Intermediate Hamiltonians for a potential that changes its power in two dimensions

In the continuum in two dimensions, H = −∇² + V(r) (ħ = 1, mass ½), with V(r) = 30r³/(1 + r). Bound the lowest level E with |m| = 1 and with |m| = 2, by splitting off a solvable harmonic Hamiltonian H₀ and projecting the rest on N functions. Errors, in brackets, are relative to the kinetic energy.

Bounds are rounded outwards (lower ones down, upper ones up). Errors come from the printed numbers.

Write H = H₀ + W with W > 0. By Cauchy–Schwarz, W ≥ Σ|i⟩(B⁻¹)ᵢⱼ⟨j| for any N functions, where Bᵢⱼ = ⟨i|1/W|j⟩. Bazley takes H₀'s lowest eigenstates, so the levels are bounded below by those of an N×N matrix, but capped at the first level of H₀ that is left out. Ritz's upper bound uses ⟨i|W|j⟩ in place of B⁻¹. Integrals and eigenvalues are enclosed in interval arithmetic, and errors are measured from the middle of a validated node count's interval. The tables give that matrix's lowest eigenvalue (the lower end of its enclosure), the cap, and the resulting bounds.

For |m| = 1, 14.64488982 < E < 14.64488983, with a kinetic energy near 8.20, and the next level is between 31.91 and 31.92, with a kinetic energy near 17.6. The base potential 29.16r² − 242 leaves W = 242 − 29.16r² + 30r³/(1 + r). H₀'s levels begin −220.4, −198.8 and −177.2, and its first two reduced radial functions are r^(3/2) e^(−27r²/10) and (1 − 27r²/10)r^(3/2) e^(−27r²/10). In the first, ⟨1/W⟩ ≈ 0.00424302, whose inverse 235.681 replaces ⟨W⟩ ≈ 235.735. For N = 2, with normalized functions, B ≈ [[0.0042430184, −0.000064043438], [−0.000064043438, 0.0043229381]] and B⁻¹ ≈ [[235.73399, 3.4923505], [3.4923505, 231.37589]].
N | matrix's lowest | cap | lower | Ritz | lower, next level
1 | 15.281 | −198.8 | −199 (2610%) | 15.34 (8.5%) | −199 (1310%)
2 | 14.65347 | −177.2 | −178 (2350%) | 14.655 (0.12%) | −178 (1190%)
3 | 14.645037 | −155.6 | −156 (2080%) | 14.64509 (0.0024%) | −156 (1070%)
4 | 14.64489209 | −134 | −134 (1810%) | 14.6448940 (0.000051%) | −134 (943%)
6 | 14.644890079 | −90.8 | −91 (1290%) | 14.64489055 (8.8×10⁻⁶%) | −91 (698%)
The cap sets the lower bound on E at N = 1, 2, 3, 4 and 6.

Lowering the base to 29.16r² − 270 makes W more nearly constant, but lowers the caps. In its lowest state, ⟨1/W⟩ ≈ 0.00379237, whose inverse 263.687 replaces ⟨W⟩ ≈ 263.735. For N = 2, with normalized functions, B ≈ [[0.0037923746, −0.000051074957], [−0.000051074957, 0.0038559026]] and B⁻¹ ≈ [[263.73408, 3.4933991], [3.4933991, 259.38892]].
N | matrix's lowest | cap | lower | Ritz | lower, next level
1 | 15.287 | −226.8 | −227 (2950%) | 15.34 (8.5%) | −227 (1470%)
2 | 14.65364 | −205.2 | −206 (2690%) | 14.655 (0.12%) | −206 (1350%)
3 | 14.645042 | −183.6 | −184 (2420%) | 14.64509 (0.0024%) | −184 (1230%)
4 | 14.64489228 | −162 | −162 (2150%) | 14.6448940 (0.000051%) | −162 (1100%)
6 | 14.644890126 | −118.8 | −119 (1630%) | 14.64489055 (8.8×10⁻⁶%) | −119 (857%)
The cap sets the lower bound on E at N = 1, 2, 3, 4 and 6.
The lowered base gives no better lower bound on E at any N up to 6.

For |m| = 2, 22.8373394 < E < 22.8373395, with a kinetic energy near 12.7, and the next level is between 40.63 and 40.64, with a kinetic energy near 22.4. With the base 29.16r² − 242, H₀'s levels begin −209.6, −188 and −166.4, and its first two reduced radial functions are r^(5/2) e^(−27r²/10) and (1 − 9r²/5)r^(5/2) e^(−27r²/10). In the first, ⟨1/W⟩ ≈ 0.004288304, whose inverse 233.192 replaces ⟨W⟩ ≈ 233.258. For N = 2, with normalized functions, B ≈ [[0.004288304, −0.00007228726], [−0.00007228726, 0.004361345]] and B⁻¹ ≈ [[233.2576, 3.866136], [3.866136, 229.3511]].
N | matrix's lowest | cap | lower | Ritz | lower, next level
1 | 23.592 | −188 | −188 (1660%) | 23.66 (6.5%) | −188 (1020%)
2 | 22.8497 | −166.4 | −167 (1490%) | 22.852 (0.12%) | −167 (927%)
3 | 22.837513 | −144.8 | −145 (1320%) | 22.83758 (0.0019%) | −145 (829%)
4 | 22.837340296 | −123.2 | −124 (1160%) | 22.8373411 (0.000013%) | −124 (735%)
6 | 22.837339534 | −80 | −80 (810%) | 22.83733978 (2.6×10⁻⁶%) | −80 (539%)
The cap sets the lower bound on E at N = 1, 2, 3, 4 and 6.

Lowering the base to 29.16r² − 270 makes W more nearly constant, but lowers the caps. In its lowest state, ⟨1/W⟩ ≈ 0.00382849, whose inverse 261.200 replaces ⟨W⟩ ≈ 261.258. For N = 2, with normalized functions, B ≈ [[0.003828490, −0.00005752913], [−0.00005752913, 0.003886375]] and B⁻¹ ≈ [[261.2577, 3.867339], [3.867339, 257.3664]].
N | matrix's lowest | cap | lower | Ritz | lower, next level
1 | 23.600 | −216 | −216 (1880%) | 23.66 (6.5%) | −216 (1150%)
2 | 22.8500 | −194.4 | −195 (1720%) | 22.852 (0.12%) | −195 (1050%)
3 | 22.837519 | −172.8 | −173 (1540%) | 22.83758 (0.0019%) | −173 (954%)
4 | 22.837340378 | −151.2 | −152 (1380%) | 22.8373411 (0.000013%) | −152 (860%)
6 | 22.837339554 | −108 | −108 (1030%) | 22.83733978 (2.6×10⁻⁶%) | −108 (664%)
The cap sets the lower bound on E at N = 1, 2, 3, 4 and 6.
The lowered base gives no better lower bound on E at any N up to 6.